How a potential on N2 polarizes the rest of 1,2,3-triazine

1,2,3-Triazine, C₃H₃N₃, is the planar ring N–N–N–CH–CH–CH, numbered 1 to 6 in that order. The ring atoms lie on a circle in the yz plane, with z pointing from its centre to N2 and numbers increasing from +z towards +y, and outside bonds are radial. Its bonds, and their symmetric copies, are N1–N2 = 1.32, N3–C4 = 1.33, C4–C5 = 1.39 and C–H = 1.09 Å. Ĥ is the Coulomb Hamiltonian of 6 π electrons (36 more are frozen) in 6 orbitals: π₁² π₂² π₃² of Hartree–Fock (RHF) in cc-pVDZ, and the 3 virtual π combinations closest to the STO-3G space. Its rounded integrals define a finite-basis problem, not the continuum one. Energies are in Eh, with totals counted from E(RHF) = −278.631 Eh. The Fock levels are π₁ −0.613 (27% on N2), π₂ −0.435 (30% each on N1 and N3), π₃ −0.414 (41% on C5), π₄ 0.152 (38% on N2), π₅ 0.172 (30% each on C4 and C6) and π₆ 0.396 (22% on C5). Percentages are uncertified weights of orbitals on atoms and, below, of vectors in excitations i → a of the RHF determinant (only the largest are listed).

ψ is the lowest of 95 ¹A₁ states (in C₂v), with energy E₀. Let O_b be the number of π electrons on atom b, in Löwdin-orthogonalized projections of the valence STO-3G functions. Adding −εO_a to Ĥ, where a is N2, changes ⟨O_b⟩ by εR_b to first order. Bound R_b, first when b is C4. Bounds are rounded outwards. Widths are taken from the printed bounds; other table entries, intermediate steps and diagnostics use unrounded values.

As an exception, the self-response's ratio to the uncoupled one comes from the printed numbers. Its range is rounded outwards.

R_b = 2⟨f|K⁻¹|g⟩, where K = Ĥ − E₀, and f and g are the parts of O_aψ and O_bψ orthogonal to ψ. An untimed diagonalization, then verified, supplies ψ and the gap in K ⪰ Δ for each symmetry in which f has a part:
symmetry | states | lowest state | Δ | f consists of | ‖f‖ | ‖g‖ | ⟨f, g⟩
¹A₁ | 94 | 30% π₃ → π₄ | 0.346 | 38% π₁ → π₄ and 33% π₃ → π₄ | 0.5728 | 0.4268 | 0.0037

For any x and y, with residuals r = f − Kx and s = g − Ky, J = ⟨f, y⟩ + ⟨x, s⟩ is off by ⟨r|K⁻¹|s⟩. As ‖2K⁻¹ − 1/Δ‖ ≤ 1/Δ, R_b lies in 2J + (⟨r, s⟩ ± ‖r‖‖s‖)/Δ (Barnsley–Robinson). With x = y = 0 this is (0.003679 ± 0.5728×0.4268)/0.346 ≈ [−0.70, 0.72]. Taking x = f/ω, with f's mean excitation energy ω = 0.544, and y likewise, gives 0.0310 + (0.007056 ± 0.1299×0.1145)/0.346 ≈ [0.008, 0.095]. Later rows make J stationary in larger spaces: the span of O_cψ over all atoms c, or excitations of the determinant. Widths are relative to the uncertified R_b = 0.0584.
x and y | dimension | ms | 2J | centre shift | ± | R_b | relative width | R_a
x = y = 0 | 0 | 1 | 0 | 0.011 | 0.707 | [−0.70, 0.72] | 2430% | [0.00, 1.90]
x ∝ f, y ∝ g | 1 | 1 | 0.031 | 0.0204 | 0.043 | [0.008, 0.095] | 149% | [1.206, 1.305]
span of all O_cψ | 3 | 1 | 0.0272 | 0.0243 | 0.0396 | [0.011, 0.092] | 139% | [1.220, 1.304]
singles | 5 | 1 | 0.095 | −0.055 | 0.252 | [−0.22, 0.30] | 890% | [1.07, 1.74]
up to doubles | 30 | 1 | 0.064 | −0.006 | 0.182 | [−0.13, 0.25] | 651% | [1.14, 1.59]
up to triples | 63 | 1 | 0.0601 | −0.0047 | 0.011 | [0.044, 0.067] | 39% | [1.259, 1.286]
up to quadruples | 88 | 1 | 0.05837 | −0.00005 | 0.00457 | [0.0537, 0.0629] | 16% | [1.2625, 1.2716]
up to quintuples | 93 | 1 | 0.0583836 | −0.0000254 | 0.0000254 | [0.058332, 0.058384] | 0.089% | [1.263979, 1.264007]

2J is no bound off the diagonal: it is too high in the row 'singles' and too low in 'x ∝ f, y ∝ g'. The 3 vectors made from the correlated ψ give an interval 4.7 times narrower than the 30 excitations of the determinant.

For all atoms, beside the uncertified sum over uncoupled RHF orbitals:
b | bonds from N2 | ⟨f, g⟩ | uncoupled | x ∝ f, y ∝ g | span of all O_cψ | up to quintuples | first of all the trial spaces to fix the sign
N2 | 0 | 0.3281 | 1.435 | [1.206, 1.305] | [1.220, 1.304] | [1.263979, 1.264007] | x ∝ f, y ∝ g
N1, N3 | 1 | −0.1533 | −0.570 | [−0.597, −0.514] | [−0.592, −0.517] | [−0.558418, −0.558364] | x ∝ f, y ∝ g
C4, C6 | 2 | 0.0037 | 0.021 | [0.008, 0.095] | [0.011, 0.092] | [0.058332, 0.058384] | x ∝ f, y ∝ g
C5 | 3 | −0.0289 | −0.337 | [−0.31, −0.19] | [−0.303, −0.210] | [−0.263945, −0.263911] | x ∝ f, y ∝ g

The signs provably alternate with the number of bonds. By the best bounds on R_a, the self-response is 0.88 to 0.89 times the uncoupled one.